Three-photon Rabi model with a Kerr term: sixth level of a sector

A doublet (σz = ±1, σ₊ = σ₋† = |↑⟩⟨↓|) couples to an untruncated oscillator a. In units of a's quantum,
H = a†a + 1.5σz + 0.25a†²a² + 0.15(a³ + a†³)(σ₊ + σ₋).
Enclose the sixth-lowest eigenvalue E among the states that H connects to |0,↓⟩ (no quanta).

Bounds are rounded outwards (lower ones down, upper ones up). Gaps and percentage errors come from the printed numbers.

a³σ₊ annihilates |0,↓⟩, and a†³σ₊ and a†³σ₋ alternately generate |0,↓⟩, |3,↑⟩, |6,↓⟩, |9,↑⟩, |12,↓⟩, …. In this chain d(n) = ⟨n|H|n⟩ and β(n) = ⟨n−1|H|n⟩², counting sites from 0.
|6j,↓⟩: d(2j) = 6j − 1.5 + 0.25(6j)(6j−1) = 9j² + 4.5j − 1.5, β(2j) = 0.0225(6j)(6j−1)(6j−2).
|6j+3,↑⟩: d(2j+1) = (6j+3) + 1.5 + 0.25(6j+3)(6j+2) = 9j² + 13.5j + 6, β(2j+1) = 0.0225(6j+3)(6j+2)(6j+1).
Thus d = −1.5, 6, 12, 28.5, 43.5, 69, 93, 127.5, … and β = 0, 0.135, 2.7, 11.34, 29.7, 61.425, 110.16, 179.55, ….

For any weight q > 0, a link can lower the energy by at most qψ(n)² + (β/q)ψ(n−1)², by a completed square. So H ≥ diag R, with R(n) = d(n) − q(n) − β(n+1)/q(n+1) and q(0) = 0. For the tail, q(2j) = 0.0625(6j)(6j−1) and q(2j+1) = 0.125(6j+3)(6j+2) give
R(2j) = 9j² + 4.5j − 1.5 − 0.0625(6j)(6j−1) − 0.18(6j+1) = 6.75j² + 3.795j − 1.68,
R(2j+1) = 9j² + 13.5j + 6 − 0.125(6j+3)(6j+2) − 0.36(6j+4) = 4.5j² + 7.59j + 3.81.
Beyond site 9, R(n) ≥ R(11) = 154.26 ≥ x = 66.915, so there the pivots of H − x, eliminated inwards by p(n) = d(n) − x − β(n+1)/p(n+1), are at least q(n). From q(10) = 54.375, rounding down:
p(9): 137.085 − 548.1/54.375 → 127.005
p(8): 93.585 − 394.875/127.005 → 90.475
p(7): 60.585 − 273.24/90.475 → 57.564
p(6): 26.085 − 179.55/57.564 → 22.965
p(5): 2.085 − 110.16/22.965 → −2.712
p(4): −23.415 + 61.425/2.712 → −0.766
p(3): −38.415 + 29.7/0.766 → 0.357
p(2): −54.915 − 11.34/0.357 → −86.68
p(1): −60.915 + 2.7/86.68 → −60.884
p(0): −68.415 + 0.135/60.884 → −68.413
With five negative pivots, Sylvester's law of inertia allows at most five levels below x, so E ≥ 66.915.

Cutting the chain after site 9 can only raise each level (Ritz). At x = 66.918, rounding up:
p(9): 137.082 → 137.082
p(8): 93.582 − 394.875/137.082 → 90.702
p(7): 60.582 − 273.24/90.702 → 57.57
p(6): 26.082 − 179.55/57.57 → 22.964
p(5): 2.082 − 110.16/22.964 → −2.715
p(4): −23.418 + 61.425/2.715 → −0.793
p(3): −38.418 + 29.7/0.793 → −0.965
p(2): −54.918 + 11.34/0.965 → −43.166
p(1): −60.918 + 2.7/43.166 → −60.855
p(0): −68.418 + 0.135/60.855 → −68.415
Six are negative, so E < 66.918.

Likewise, with more digits and enough sites to converge, for levels 1 to 7:
level | uncoupled | lower | upper
1 | −1.5 | −1.5185 | −1.5184
2 | 6 | 5.5633 | 5.5634
3 | 12 | 11.7516 | 11.7517
4 | 28.5 | 27.2345 | 27.2346
5 | 43.5 | 43.0072 | 43.0073
6 | 69 | 66.9163 | 66.9164
7 | 93 | 92.2319 | 92.2320
Levels 2 and 3 stay at least 6.18 apart.

Levels 5 to 7 have the mean spacing D ≈ 24.6. Each row is a separate certificate, whose pivots keep more digits than the worked ones.
last site kept | lower (pivots) | upper (chain cut there) | gap/D | time
5 | 66.06 | 71.27 | 0.21 | 5 ms
6 | 66.86 | 67.37 | 0.021 | 8 ms
7 | 66.870 | 66.941 | 0.0029 | 6 ms
8 | 66.9158 | 66.9172 | 5.7e-5 | 6 ms
10 | 66.91632783 | 66.91632845 | 2.5e-8 | 5 ms
11 | 66.916328085 | 66.916328105 | 8.1e-10 | 5 ms

The uncertified eigenvector's largest weights are 74.5% on |15,↑⟩, 15.6% on |18,↓⟩ and 8.9% on |12,↓⟩, with ⟨a†a⟩ ≈ 15.2 and ⟨σz⟩ ≈ 0.510. Second-order perturbation theory about site 5 gives 69 + 61.425/25.5 − 110.16/24 ≈ 66.819, which is too low by 0.40% of D.